Zero-point energy of ¹¹⁵In¹⁹F⁺ from local energies

The ²Σ⁺ state of ¹¹⁵In¹⁹F⁺, not rotating and with electron spin ignored, is modelled in cm⁻¹ on the whole line by

H = −9.937 d²/dx² + V, V = 7210y² + 1800y³ + 400y⁴, y = 1 − e⁻ˣ < 1.

Here x = 3.1(r − 1.937) for a bond length r in Å, and the reduced mass 16.303 u gives the kinetic coefficient K = 9.937. V was fitted to B3LYP/def2-TZVPP energies from 1.73 to 2.35 Å (rms error 6 cm⁻¹ about its unrounded minimum) and made to keep a single well outside that range; the rounded numbers define H.

Enclose the lowest eigenvalue E₀, and test the spectroscopic formulas for ¹¹⁵In¹⁹F⁺ against it. All claims are about this model, not about experiment.

Bounds, including any figure marked "at least", are rounded outwards (lower ones down, upper ones up). Slacks and percentages come from the printed numbers.

Expanding, V = 7210(x² − 0.7503x³ + 0.2643x⁴ + …). Perturbation theory then gives levels Y₀₀ + ωₑ(v + ½) − ωₑxₑ(v + ½)², with ωₑ = 2√(9.937·7210) = 535.33455, ωₑxₑ = 6.55012 and Dunham's constant Y₀₀ = −0.23885.

A Morse curve D(y − η)² has levels (2v + 1)√(KD)(1 − η) − K(v + ½)². With D = 5225.8 and η = −0.0088, V minus that curve is about −0.40469 − 91.974y + 1984.2y² + 1800y³ + 400y⁴, which is at least −1.45 (lowest at y = 0.022). So

E₀ ≥ √(9.937·5225.8)·1.0088 − 9.937/4 − 1.45 ≥ 225.9.

For A = d/dx + W(y), H = K A†A + U with U = V − KW² + K(1 − y)dW/dy, so E₀ ≥ min U. A linear W repeats the Morse comparison. A term wy² in W would cancel the 1800y³ at w ≈ 3.37, and keeps U bounded below for |w| < √(400/9.937) = 6.34. Take

W = −0.3749 + 26.88y + 3.355y²,
U ≈ 265.71 − 0.1528y − 11.5y² + 7.715y³ + 288.1y⁴.

U has minima 265.594 at y = −0.148 and 265.594 at y = 0.135, so E₀ ≥ 265.59. That removes 99% of the Morse bound's slack. It is still 0.21 under the best upper bound below, 265.796269. In an uncertified grid solution the discarded K⟨A†A⟩ accounts for 0.00049 cm⁻¹, and the rest is the mean of U above the bound.

From above, take φ = exp(−26.59x − 26.9e⁻ˣ). Integrating by parts, 53.8⟨yⁿ⁺¹⟩ = (0.62 − n)⟨yⁿ⟩ + n⟨yⁿ⁻¹⟩, so ⟨y⟩ = 0.01152, ⟨y²⟩ = 0.01850596, ⟨y³⟩ = −4.63×10⁻⁵ and ⟨y⁴⟩ = 0.001034. The kinetic energy is 9.937·26.59/2, and

E₀ ≤ ⟨H⟩ ≈ 132.1124 + 133.4280 − 0.0833 + 0.4136, at most 265.871.

The local energy Hφ/φ ≈ 266.35 − 101.6y + 19.49y² + 1800y³ + 400y⁴ has variance σ² = 121.75. Also V ≥ 5300(y + 0.025)² − 12, which puts E₁ above 671.3. Temple's inequality, E₀ ≥ ⟨H⟩ − σ²/(E₁ − ⟨H⟩), then lowers ⟨H⟩ by 121.75/(671.3 − 265.871) ≈ 0.3003, to E₀ ≥ 265.570.

Now multiply φ by a polynomial F(y). Any positive ψ gives Barta's bound E₀ ≥ min Hψ/ψ, which is the factorization with W = −ψ′/ψ; a linear program chooses F for it. Temple's bound uses the F of lowest energy (Ritz's). Each slack is the distance below 265.796269, relative to the anharmonic shift |E₀ − ωₑ/2| = 1.87.

degree ≤ | Barta | slack | Temple | slack | Ritz (upper) | time
0 | −16469.9 | 895000% | 265.570 | 12% | 265.871 | 300 ms
2 | −7579.5 | 420000% | 265.59 | 11% | 265.868 | 400 ms
4 | −2341.4 | 139000% | 265.7939 | 0.13% | 265.79664 | 500 ms
6 | 187.2 | 4200% | 265.796256 | 0.00070% | 265.796271 | 700 ms
8 | 265.785 | 0.60% | 265.796266 | 0.00016% | 265.796269 | 1.8 s

Barta's certificate for degree ≤ 6 is F = 1 + 0.38y + 3.1y² + 13.42y³ + 25.57y⁴ + 17.92y⁵ + 4.473y⁶. Its local energy dips to 208.96 at y = −3.163, 195.67 at y = −1.443, 189.42 at y = −0.402 and 187.21 at y = 0.061, while φ has an rms width of 0.14 in y. Sturm's theorem shows that neither F nor (H − 187.2)(Fφ)/φ has a root with y ≤ 1.

Barta's bound passes Temple's for φ alone at degree 8. For ¹¹⁵In¹⁹F⁺ the best enclosure is 265.796266 ≤ E₀ ≤ 265.796269 cm⁻¹. Hence ωₑ/2 = 267.67 is too high by at least 1.8, ωₑ/2 − ωₑxₑ/4 = 266.030 is too high by at least 0.23 and ωₑ/2 − ωₑxₑ/4 + Y₀₀ = 265.79090 is too low by at least 0.0053.

Gaps and ratios use the printed bounds unless stated. Intermediate decimals and uncertified values are each rounded from full precision. The final lower bound is the table's at degree 8, and the worked certificates are lower rungs.